Positive operators on two qubits: is (A + B)² ≥ A²?

X, Y, Z are Pauli matrices, and a string is a product of them. Show that A and B are nonnegative, and decide whether (A + B)² ≥ A², as it would be for numbers.
  (a) A = 6 − 4Z₁ − Z₁X₂ − Z₁Z₂; B = 7 + 4X₁ − Z₁Z₂ + 4Y₁Y₂
  (b) A = 9 − 4Z₁ + 4Z₁X₂ − Z₁Z₂; B = 8 − X₁ − 4Z₁Z₂ − 3Y₁Y₂
  (c) A = 6 − 2Z₁ − Z₁X₂ − 3Z₁Z₂; B = 6 − 4X₁ − Z₁Z₂ − 3Y₁Y₂
  (d) A = 6 − Z₁ + Z₁X₂ + 3Z₁Z₂; B = 4 − 2X₁ − Z₁Z₂ + Y₁Y₂

Bounds are rounded outwards (lower ones down, upper ones up).

(a) A sum Σ aP of mutually anticommuting strings squares to Σ a², so it is at least −√(Σ a²). Splitting the terms into such groups,
  −Z₁X₂ − Z₁Z₂ ≥ −√(1 + 1) = −√2
  −4Z₁ ≥ −4
and A ≥ 2 − √2 ≥ 0.58. Likewise
  4X₁ + 4Y₁Y₂ ≥ −√(16 + 16) = −4√2
  −Z₁Z₂ ≥ −1
and B ≥ 6 − 4√2 ≥ 0.34. If A and B commuted, that would settle it. But AB − BA = −32iY₁ + 32iX₁Y₂ − 8iY₁X₂ − 2iY₂ − 8iY₁Z₂.

Anticommuting pairs drop out of the symmetric product: AB + BA = 86 + 8Z₂ − 56Z₁ − 8X₁Z₂ − 14Z₁X₂ + 8X₁X₂ − 26Z₁Z₂ + 48X₁ + 48Y₁Y₂, and B² = 82 + 56X₁ + 8X₁X₂ − 14Z₁Z₂ + 56Y₁Y₂. The question is whether M = (A + B)² − A² = AB + BA + B² = 168 + 2H is nonnegative, where H = 4Z₂ − 28Z₁ − 4X₁Z₂ − 7Z₁X₂ + 8X₁X₂ − 20Z₁Z₂ + 52X₁ + 52Y₁Y₂.

Take the state (unnormalized, with Z = 1 on ↑):
  6|↑↑⟩ − 2|↓↑⟩ + 3|↓↓⟩ on sites 1 and 2, with ⟨X₁⟩ = ⟨X₁Z₂⟩ = −24/49, ⟨Z₁⟩ = 23/49, ⟨Z₂⟩ = 31/49, ⟨X₁X₂⟩ = 36/49, ⟨Y₁Y₂⟩ = −36/49, ⟨Z₁X₂⟩ = 12/49, ⟨Z₁Z₂⟩ = 41/49
This gives ⟨H⟩ = 4·(31/49) − 28·(23/49) − 4·(−24/49) − 7·(12/49) + 8·(36/49) − 20·(41/49) + 52·(−24/49) + 52·(−36/49) = −4160/49 ≤ −84.8979. Then ⟨M⟩ = 168 + 2·(−4160/49) = −88/49 ≤ −1.7959, so the inequality is false. M's least eigenvalue (uncertified) is about −2.235.

(b) Grouping the terms,
  4Z₁X₂ − Z₁Z₂ ≥ −√(16 + 1) = −√17
  −4Z₁ ≥ −4
and A ≥ 5 − √17 ≥ 0.87. Likewise
  −X₁ − 4Z₁Z₂ ≥ −√(1 + 16) = −√17
  −3Y₁Y₂ ≥ −3
and B ≥ 5 − √17 ≥ 0.87. But AB − BA = 8iY₁ − 24iX₁Y₂ − 8iY₁X₂ + 32iY₂ + 2iY₁Z₂.

Now AB + BA = 152 + 32Z₂ − 64Z₁ − 24X₁Z₂ + 64Z₁X₂ − 6X₁X₂ − 88Z₁Z₂ − 18X₁ − 54Y₁Y₂, and B² = 90 − 16X₁ − 24X₁X₂ − 64Z₁Z₂ − 48Y₁Y₂. The question is whether M = AB + BA + B² = 242 + 2H is nonnegative, where H = 16Z₂ − 32Z₁ − 12X₁Z₂ + 32Z₁X₂ − 15X₁X₂ − 76Z₁Z₂ − 17X₁ − 51Y₁Y₂.

Take the state:
  5|↑↑⟩ − |↑↓⟩ − 3|↓↓⟩ on sites 1 and 2, with ⟨X₁⟩ = 6/35, ⟨Z₁⟩ = 17/35, ⟨Z₂⟩ = 3/7, ⟨X₁X₂⟩ = −6/7, ⟨X₁Z₂⟩ = −6/35, ⟨Y₁Y₂⟩ = 6/7, ⟨Z₁X₂⟩ = −2/7, ⟨Z₁Z₂⟩ = 33/35
This gives ⟨H⟩ = 16·(3/7) − 32·(17/35) − 12·(−6/35) + 32·(−2/7) − 15·(−6/7) − 76·(33/35) − 17·(6/35) − 51·(6/7) = −606/5 = −121.2. Then ⟨M⟩ = 242 + 2·(−121.2) = −0.4, so the inequality is false. M's least eigenvalue is about −0.898.

(c) Grouping the terms,
  −Z₁X₂ − 3Z₁Z₂ ≥ −√(1 + 9) = −√10
  −2Z₁ ≥ −2
and A ≥ 4 − √10 ≥ 0.83. Likewise
  −4X₁ − 3Y₁Y₂ ≥ −√(16 + 9) = −5
  −Z₁Z₂ ≥ −1
and B ≥ 0. But AB − BA = 16iY₁ − 12iX₁Y₂ + 8iY₁X₂ − 2iY₂ + 24iY₁Z₂.

Now AB + BA = 78 + 4Z₂ − 24Z₁ + 6X₁Z₂ − 12Z₁X₂ − 18X₁X₂ − 48Z₁Z₂ − 48X₁ − 36Y₁Y₂, and B² = 62 − 48X₁ − 6X₁X₂ − 12Z₁Z₂ − 36Y₁Y₂. The question is whether M = AB + BA + B² = 140 + 2H is nonnegative, where H = 2Z₂ − 12Z₁ + 3X₁Z₂ − 6Z₁X₂ − 12X₁X₂ − 30Z₁Z₂ − 48X₁ − 36Y₁Y₂.

Take the state:
  7|↑↑⟩ + 3|↓↑⟩ − 4|↓↓⟩ on sites 1 and 2, with ⟨X₁⟩ = ⟨Z₂⟩ = ⟨X₁Z₂⟩ = 21/37, ⟨Z₁⟩ = ⟨Z₁X₂⟩ = 12/37, ⟨X₁X₂⟩ = −28/37, ⟨Y₁Y₂⟩ = ⟨Z₁Z₂⟩ = 28/37
This gives ⟨H⟩ = 2·(21/37) − 12·(12/37) + 3·(21/37) − 6·(12/37) − 12·(−28/37) − 30·(28/37) − 48·(21/37) − 36·(28/37) = −2631/37 ≤ −71.1081. Then ⟨M⟩ = 140 + 2·(−2631/37) = −82/37 ≤ −2.2162, so the inequality is false. M's least eigenvalue is about −2.430.

(d) Grouping the terms,
  Z₁X₂ + 3Z₁Z₂ ≥ −√(1 + 9) = −√10
  −Z₁ ≥ −1
and A ≥ 5 − √10 ≥ 1.83. Likewise
  −2X₁ − Z₁Z₂ ≥ −√(4 + 1) = −√5
  Y₁Y₂ ≥ −1
and B ≥ 3 − √5 ≥ 0.76. But AB − BA = 4iY₁ + 2iX₁Y₂ − 4iY₁X₂ + 2iY₂ − 12iY₁Z₂.

Now AB + BA = 42 + 2Z₂ − 8Z₁ + 2X₁Z₂ + 8Z₁X₂ − 6X₁X₂ + 12Z₁Z₂ − 24X₁ + 12Y₁Y₂, and B² = 22 − 16X₁ + 2X₁X₂ − 8Z₁Z₂ + 8Y₁Y₂. The question is whether M = AB + BA + B² = 64 + 2H is nonnegative, where H = Z₂ − 4Z₁ + X₁Z₂ + 4Z₁X₂ − 2X₁X₂ + 2Z₁Z₂ − 20X₁ + 10Y₁Y₂.

Grouping again,
  −20X₁ − 4Z₁ + 10Y₁Y₂ ≥ −√(400 + 16 + 100) = −2√129
  −2X₁X₂ + 4Z₁X₂ + Z₂ ≥ −√(4 + 16 + 1) = −√21
  X₁Z₂ + 2Z₁Z₂ ≥ −√(1 + 4) = −√5
So M ≥ 64 − 2√5 − 2√21 − 4√129 ≥ 4.931, and here the inequality holds. M's least eigenvalue is about 16.522.